Weighted clusters for the spin-1/2 XXZ model on the bond-decorated triangular lattice, Δ = 1.5

Spins 1/2 sit on the infinite triangular lattice with an extra site on every bond. Its 2D cell has four sites (A, B1 to B3), and B1(1,−1) is B1 shifted by (1,−1) cells. Each cell's six bonds are equivalent, with J = 1: A–B1, A–B1(1,−1), A–B2, A–B2(0,1), A–B3, A–B3(−1,0).
H = Σ J (SˣᵢSˣⱼ + SʸᵢSʸⱼ + Δ SᶻᵢSᶻⱼ) counts each bond once, with Δ = 1.5 and ħ = 1. Bound the ground-state energy per site, e.

Bounds are rounded outwards (lower ones down, upper ones up), and a tiny safety margin can shift even round values. Unless stated otherwise, gaps and percentages come from the printed numbers.

Let t be the mean of ⟨SˣSˣ + SʸSʸ⟩ over the bonds and z that of ⟨SᶻSᶻ⟩ over the bonds. Then e = 1.5 t + 2.25 z. One bond splits by its total Sᶻ, with levels −0.875, 0.125, 0.375. Term by term, e ≥ −(3/2) × 0.875 = −1.3125.

Any state bounds e from above. These repeat a unit along the given cell vectors, perhaps with commuting or disjoint gates on top, so that interval arithmetic can evaluate them on the infinite lattice.
optimized unit | repeated by | e ≤
four unentangled spins | (1,0) (0,1) | −0.5625 + 10⁻⁶
four spins with 6 commuting gates exp(−iθSᶻSᶻ), one a bond, in local axes | (1,0) (0,1) | −0.6388
one 16-site cluster | (2,0) (0,2) | −0.6191
one 16-site cluster joined by four 4-site gates | (2,−2) (1,1) | −0.6409

For Anderson's cluster bound, spread one cell's total couplings, 6 for t and 9 for z, over the matching terms in a cluster, to make an operator W. Averaged over its symmetry copies, ⟨W⟩ = 4e in the ground state, so e ≥ λ/4 for its lowest eigenvalue λ. The weights can be tuned, and other terms added with weights that cancel over equivalent places, since neither changes that average. These are six of 49 clusters tried with tuned weights, each the best trade-off of bound and simplicity in its size range, except V, picked as a weaker contrast:
I, A with four of its six neighbours: A, B1, B1(1,−1), B2, B3
II, A with its six neighbours: A, B1, B2, B3, B2(0,1), B3(−1,0), B1(1,−1)
III, A with its six neighbours and two further sites: A, B1, B1(1,−1), B2, B3, B2(0,1), B3(−1,0), A(1,−1), A(−1,1)
IV, A with its six neighbours and five further sites: A, B1, B1(1,−1), B2, B3, B2(0,1), B3(−1,0), A(1,−1), A(−1,0), A(0,1), A(1,0), A(0,−1)
V, a hexagon with six of its twelve neighbours: A, B2, A(0,−1), B1(0,−1), A(−1,0), B3(−1,0), B3, B1(−1,0), B2(0,1), B2(0,−1), B3(−2,0), B1(1,−2)
VI, A with its six neighbours and six further sites: A, B1, B2, B3, B2(0,1), B3(−1,0), B1(1,−1), A(1,0), A(−1,0), A(0,1), A(0,−1), A(1,−1), A(−1,1)

The table has certified lower bounds on e, with the number of free weights in brackets. The gap is from a row's best bound to the best trial state's energy, relative to that energy's magnitude, 0.6409.
cluster | sites | bonds | equal weights | tuned weights | added pair terms | added four-site terms | gap | seconds
I | 5 | 4 | −0.7051 | −0.7051 (4) | −0.7051 (6) | −0.7051 (9) | 10% | <0.1
II | 7 | 6 | −0.6537 | none free | none free | none free | 2.0% | <0.1
III | 9 | 8 | −0.7304 | −0.6469 (4) | −0.6451 (10) | −0.6450 (71) | 0.64% | 1
IV | 12 | 11 | −0.8065 | −0.6435 (12) | −0.6425 (56) | not run | 0.25% | 5
V | 12 | 12 | −0.6929 | −0.6833 (2) | −0.6806 (4) | not run | 6.2% | 0.8
VI | 13 | 12 | −0.8025 | −0.6427 (2) | −0.6425 (4) | not run | 0.25% | 1
On IV, tuned weights close 98% of the gap from −0.8065 and added pair terms 0.60%. The 9 sites of III beat the 12 of V by 0.0356.

Number the sites of IV from 1 to 12. Each row's terms share its weight evenly.
for | terms | equal weight | mean in a ground state of that W | tuned weight
t | 1–2 | 6/11 | −0.301 | 0.98
t | 1–3 | 6/11 | −0.108 | 0.85
t | 1–4, 1–5 | 12/11 | −0.108 | 1.7
t | 1–6, 1–7 | 12/11 | −0.108 | 1.7
t | 3–8 | 6/11 | −0.444 | 0.15
t | 4–12, 5–11 | 12/11 | −0.444 | 0.3
t | 6–10, 7–9 | 12/11 | −0.444 | 0.32
z | 1–2 | 9/11 | −0.204 | 0.42
z | 1–3 | 9/11 | −0.100 | 1.73
z | 1–4, 1–5 | 18/11 | −0.100 | 3.44
z | 1–6, 1–7 | 18/11 | −0.100 | 3.44
z | 3–8 | 9/11 | −0.240 | −0.01
z | 4–12, 5–11 | 18/11 | −0.240 | −0.01
z | 6–10, 7–9 | 18/11 | −0.240 | −0.01
Equal weights let t be −0.444 on 4–12 but −0.108 on the equivalent 1–6. Tuning gives these two terms the weights 0.15 and 0.85, and both means become −0.106 in a mixture of the tuned W's lowest states. For total Sᶻ = 0, 1, 2, 3, 4, W's lowest levels are −2.5739, −2.5737, −2.5709, −2.5653, −2.5572, and no other sector goes below the least of them. With these rounded weights, interval Cholesky factorization proves W ≥ −2.5739, so e ≥ −0.6435.

That optimum still tells apart operators that the lattice makes equivalent. Added terms equalize the sets (a), (b) and (c) in turn, each the best of up to four tried, using twelve of the 44 further free weights.
set | added terms | mean just before its turn | weight
(a) | SˣSˣ + SʸSʸ on 1–8 | 0.026 | 0.197
(a) | SˣSˣ + SʸSʸ on 1–9, 1–10 | 0.026 | −0.157
(a) | SˣSˣ + SʸSʸ on 1–11, 1–12 | 0.026 | −0.062
(a) | SˣSˣ + SʸSʸ on 8–11, 8–12 | 0.061 | 0.006
(a) | SˣSˣ + SʸSʸ on 9–12, 10–11 | 0.061 | 0.016
(b) | SˣSˣ + SʸSʸ on 2–9, 2–10 | −0.051 | −0.056
(b) | SˣSˣ + SʸSʸ on 3–11, 3–12 | −0.023 | 0.003
(b) | SˣSˣ + SʸSʸ on 4–8, 5–8 | −0.023 | 0.047
(b) | SˣSˣ + SʸSʸ on 4–9, 5–10 | −0.023 | −0.002
(b) | SˣSˣ + SʸSʸ on 6–11, 7–12 | −0.023 | 0.008
(c) | SˣSˣ + SʸSʸ on 2–11, 2–12 | −0.065 | −0.046
(c) | SˣSˣ + SʸSʸ on 3–9, 3–10 | −0.031 | −0.006
(c) | SˣSˣ + SʸSʸ on 4–11, 5–12 | −0.022 | 0.008
(c) | SˣSˣ + SʸSʸ on 6–8, 7–8 | −0.022 | 0.047
(c) | SˣSˣ + SʸSʸ on 6–9, 7–10 | −0.032 | −0.003
The 14 earlier weights are now 1.044, 0.856, 1.646, 1.647, 0.172, 0.325, 0.31, −0.035, 1.723, 3.712, 3.659, −0.01, −0.028, −0.021. With this rounding, W ≥ −2.5708, so e ≥ −0.6427, a gain of 0.0008. With unrounded weights, the three steps bring 18%, 36% and 46% of the gain. The table's −0.6425 comes from a separate certificate, with all 56 free weights tuned to seven decimals.

The best lower bound is the table's entry for IV with added pair terms, whose certificate isn't printed. So −0.6425 ≤ e ≤ −0.6409. Quantum Monte Carlo on 896 sites at temperature 1/40 gives an uncertified −0.6414 ± 0.0001.

Retuning cluster IV, without added terms, at other values of Δ gives these bounds, beside its uncertified means:
Δ | e ≥ | t | z
0 | −0.4255 | −0.28 | −0.04
0.5 | −0.4595 | −0.28 | −0.05
1 | −0.5001 | −0.22 | −0.11
2 | −0.8113 | −0.08 | −0.23
2.5 | −0.9869 | −0.07 | −0.24
3.5 | −1.3480 | −0.05 | −0.24
Used as a trial state at another Δ, the original ground state has energy e + (1.5 z)(Δ − 1.5), which can't be below that row's bound. Since e ≤ −0.6409, Δ = 2 gives z ≥ (−0.8113 + 0.6409)/0.75 ≥ −0.228 and Δ = 1 gives z ≤ (−0.5001 + 0.6409)/(−0.75) ≤ −0.187.